Ternary alloy on the honeycomb lattice: how to share the energy among clusters

The infinite honeycomb lattice consists of the integer points (x, y) with x − y not divisible by 3, with metric R² = x² + xy + y². Each site holds an atom X, Y or Z. An X or Y has the energy −μ, and a pair of them has V, labelled by its symmetry class and species. Z has no energy.

class | R² | example | pairs per site
1 | 1 | (1,0) to (0,1) | 3/2
2 | 3 | (2,0) to (0,1) | 3

Bound the ground-state energy per site, E₀, for (V₁_XX, V₁_YY, V₁_XY, V₂_XX, V₂_YY, V₂_XY, μ_X, μ_Y) = (6, −2, −1, 3, 2, 3, 11, 6), (4, 2, −1, 1, 2, 1, 5, 6) and (3, 2, 1, 2, 1, 1, 9, 10).

With θ and P the fractions of sites and of ordered pairs that hold those species, the energy per site is E = (3/2)V₁_XX P₁_XX + (3/2)V₁_YY P₁_YY + 3V₁_XY P₁_XY + 3V₂_XX P₂_XX + 3V₂_YY P₂_YY + 6V₂_XY P₂_XY − μ_X θ_X − μ_Y θ_Y. If a cluster's energy ε averages to E over its symmetry images, then E₀ ≥ min ε. Equal shares divide each coefficient by the number of such terms in the cluster. Optimized shares, from a linear program, move weight between terms that are congruent under the lattice's symmetries. Consistent marginals also allow differences of congruent products that are not in H, which average to zero too. Every bound is checked exactly on all states. The clusters need not be nested, and a site's letter also stands for its value.

sites | cluster | terms in θ_X, θ_Y, P₁_XX, P₁_YY, P₁_XY, P₂_XX, P₂_YY, P₂_XY | states up to symmetry
4 | a (1,−1), b (1,0), c (2,0), d (0,1) | 4, 4, 3, 3, 6, 3, 3, 6 | 30
6 | a (1,0), b (2,0), c (0,1), d (2,1), e (0,2), f (1,2) | 6, 6, 6, 6, 12, 6, 6, 12 | 92
7 | a (1,0), b (2,0), c (−1,1), d (0,1), e (2,1), f (0,2), g (1,2) | 7, 7, 7, 7, 14, 8, 8, 16 | 1215

The 4-site cluster can be checked by hand. The table below lists its states up to symmetry, with their sums of the terms in θ_X, θ_Y, P₁_XX, P₁_YY, P₁_XY, P₂_XX, P₂_YY, P₂_XY, and their energies.
For (6, −2, −1, 3, 2, 3, 11, 6), equal shares for (θ_X, θ_Y, P₁_XX, P₁_YY, P₁_XY, P₂_XX, P₂_YY, P₂_XY) are (−11/4, −3/2, 3, −1, −1/2, 3, 2, 3), which gives ε₁ ≥ −5. Adding −(2/3)(aˣ + cˣ + dˣ) + 2bˣ − (17/12)(aʸ + cʸ + dʸ) + (17/4)bʸ + (7/8)(aʸbˣ + bˣcʸ + bˣdʸ) − (7/8)(aˣbʸ + bʸcˣ + bʸdˣ) (aˣ is 1 if a holds X, and otherwise 0), which averages to 0, gives ε₁′ ≥ −23/6.
For (4, 2, −1, 1, 2, 1, 5, 6), equal shares are (−5/4, −3/2, 2, 1, −1/2, 1, 2, 1), which gives ε₂ ≥ −4. Adding −(3/4)(aˣ + cˣ + dˣ) + (9/4)bˣ − (1/2)(aʸ + cʸ + dʸ) + (3/2)bʸ − (1/2)(aʸbˣ + bˣcʸ + bˣdʸ) + (1/2)(aˣbʸ + bʸcˣ + bʸdˣ), which averages to 0, gives ε₂′ ≥ −3.
For (3, 2, 1, 2, 1, 1, 9, 10), equal shares are (−9/4, −5/2, 3/2, 1, 1/2, 2, 1, 1), which gives ε₃ ≥ −21/4. Adding −(3/20)(aˣ + cˣ + dˣ) + (9/20)bˣ − (1/10)(aʸ + cʸ + dʸ) + (3/10)bʸ + (1/10)(aʸbˣ + bˣcʸ + bˣdʸ) − (1/10)(aˣbʸ + bʸcˣ + bʸdˣ), which averages to 0, gives ε₃′ ≥ −24/5.

abcd | sums of its terms | 4ε₁ | 24ε₁′ | 4ε₂ | ε₂′ | 4ε₃ | 10ε₃′
ZZZZ | 0, 0, 0, 0, 0, 0, 0, 0 | 0 | 0 | 0 | 0 | 0 | 0
ZZZX | 1, 0, 0, 0, 0, 0, 0, 0 | −11 | −82 | −5 | −2 | −9 | −24
ZZZY | 0, 1, 0, 0, 0, 0, 0, 0 | −6 | −70 | −6 | −2 | −10 | −26
ZZXX | 2, 0, 0, 0, 0, 1, 0, 0 | −10 | −92 | −6 | −3 | −10 | −28
ZZXY | 1, 1, 0, 0, 0, 0, 0, 1 | −5 | −80 | −7 | −3 | −15 | −40
ZZYY | 0, 2, 0, 0, 0, 0, 1, 0 | −4 | −92 | −4 | −2 | −16 | −42
ZXZZ | 1, 0, 0, 0, 0, 0, 0, 0 | −11 | −18 | −5 | 1 | −9 | −18
ZXZX | 2, 0, 1, 0, 0, 0, 0, 0 | −10 | −28 | −2 | 1 | −12 | −27
ZXZY | 1, 1, 0, 0, 1, 0, 0, 0 | −19 | −79 | −13 | −2 | −17 | −38
ZXXX | 3, 0, 2, 0, 0, 1, 0, 0 | 3 | 34 | 5 | 2 | −7 | −16
ZXXY | 2, 1, 1, 0, 1, 0, 0, 1 | −6 | −17 | −6 | −1 | −16 | −37
ZXYY | 1, 2, 0, 0, 2, 0, 1, 0 | −19 | −92 | −13 | −3 | −21 | −48
ZYZZ | 0, 1, 0, 0, 0, 0, 0, 0 | −6 | 66 | −6 | 0 | −10 | −22
ZYZX | 1, 1, 0, 0, 1, 0, 0, 0 | −19 | −49 | −13 | −2 | −17 | −42
ZYZY | 0, 2, 0, 1, 0, 0, 0, 0 | −16 | −28 | −8 | −1 | −16 | −38
ZYXX | 2, 1, 0, 0, 2, 1, 0, 0 | −20 | −92 | −16 | −3 | −16 | −42
ZYXY | 1, 2, 0, 1, 1, 0, 0, 1 | −17 | −71 | −11 | −2 | −19 | −48
ZYYY | 0, 3, 0, 2, 0, 0, 1, 0 | −18 | −74 | −2 | 0 | −18 | −44
XZXX | 3, 0, 0, 0, 0, 3, 0, 0 | 3 | −30 | −3 | −3 | −3 | −12
XZXY | 2, 1, 0, 0, 0, 1, 0, 2 | 8 | −18 | −4 | −3 | −12 | −34
XZYY | 1, 2, 0, 0, 0, 0, 1, 2 | 9 | −30 | −1 | −2 | −17 | −46
XXXX | 4, 0, 3, 0, 0, 3, 0, 0 | 28 | 168 | 16 | 4 | 6 | 15
XXXY | 3, 1, 2, 0, 1, 1, 0, 2 | 19 | 117 | 5 | 1 | −7 | −16
XXYY | 2, 2, 1, 0, 2, 0, 1, 2 | 6 | 42 | −2 | −1 | −16 | −37
XYXX | 3, 1, 0, 0, 3, 3, 0, 0 | −9 | −63 | −15 | −3 | −7 | −22
XYXY | 2, 2, 0, 1, 2, 1, 0, 2 | −6 | −42 | −10 | −2 | −14 | −38
XYYY | 1, 3, 0, 2, 1, 0, 1, 2 | −7 | −45 | −1 | 0 | −17 | −44
YZYY | 0, 3, 0, 0, 0, 0, 3, 0 | 6 | −66 | 6 | 0 | −18 | −48
YXYY | 1, 3, 0, 0, 3, 0, 3, 0 | −11 | −57 | −5 | −2 | −21 | −48
YYYY | 0, 4, 0, 3, 0, 0, 3, 0 | −12 | −72 | 12 | 3 | −16 | −40

For (6, −2, −1, 3, 2, 3, 11, 6), take species Y at (2,0), (0,1); species X at (1,0), (2,1); otherwise species Z, with periods (3,0), (0,3) (6-site √3×√3 cell). Its moments (θ_X, θ_Y, P₁_XX, P₁_YY, P₁_XY, P₂_XX, P₂_YY, P₂_XY) are (1/3, 1/3, 0, 0, 2/9, 1/6, 1/6, 0), so E₀ ≤ −23/6. The table gives a lowest state of each cluster under equal shares, and its lower bounds. Gaps, in brackets, are relative to the ordering energy (a uniformly random configuration’s energy minus this one’s), −5/3 + 23/6 = 13/6. Consistent marginals gain nothing over optimized shares on these clusters. An entry “same” repeats the bound to its left.

sites | lowest state | equal | optimized
4 | ZYXX | −5 (54%) | −23/6
6 | ZZXYYX | −47/12 (3.8%) | same
7 | ZXXZYZX | −39/8 (48%) | −23/6

So E₀ = −23/6. On 4 sites equal shares pick ZYXX, which, averaged over the cluster's symmetries, gives ⟨bʸ⟩ = 1 but ⟨aʸ⟩ = 0, although these are congruent.

For (4, 2, −1, 1, 2, 1, 5, 6), take species Z at (0,1); species Y at (2,0), (1,2); otherwise species X, with periods (3,0), (0,3) (6-site √3×√3 cell). Its moments are (1/2, 1/3, 0, 0, 1/3, 1/2, 1/6, 0), so E₀ ≤ −3. Gaps, in brackets, are relative to the ordering energy, −4/3 + 3 = 5/3. Consistent marginals gain nothing over optimized shares on these clusters.

sites | lowest state | equal | optimized
4 | ZYXX | −4 (60%) | −3
6 | ZXYYXZ | −19/6 (10%) | same
7 | ZXXYYZX | −27/8 (23%) | −3

So E₀ = −3.

For (3, 2, 1, 2, 1, 1, 9, 10), take species X at (0,1), (2,1); species Z at (1,0), (1,2); otherwise species Y, with periods (2,2), (−2,4) (8-site 2×2 cell). Its moments are (1/4, 1/2, 0, 1/6, 1/6, 0, 1/6, 1/6), so E₀ ≤ −19/4. Gaps, in brackets, are relative to the ordering energy, −7/2 + 19/4 = 5/4. Consistent marginals gain nothing over optimized shares on these clusters.

sites | lowest state | equal | optimized
4 | ZXYY | −21/4 (40%) | −24/5 (4.0%)
6 | ZXYYXZ | −29/6 (6.7%) | same
7 | ZYYXXYY | −41/8 (30%) | −19/4

So E₀ = −19/4. On 4 sites equal shares pick ZXYY, which gives ⟨bˣ⟩ = 1 but ⟨aˣ⟩ = 0.

The linear programs for the two largest clusters took 0.04 s on 6 sites and 0.8 s on 7 sites.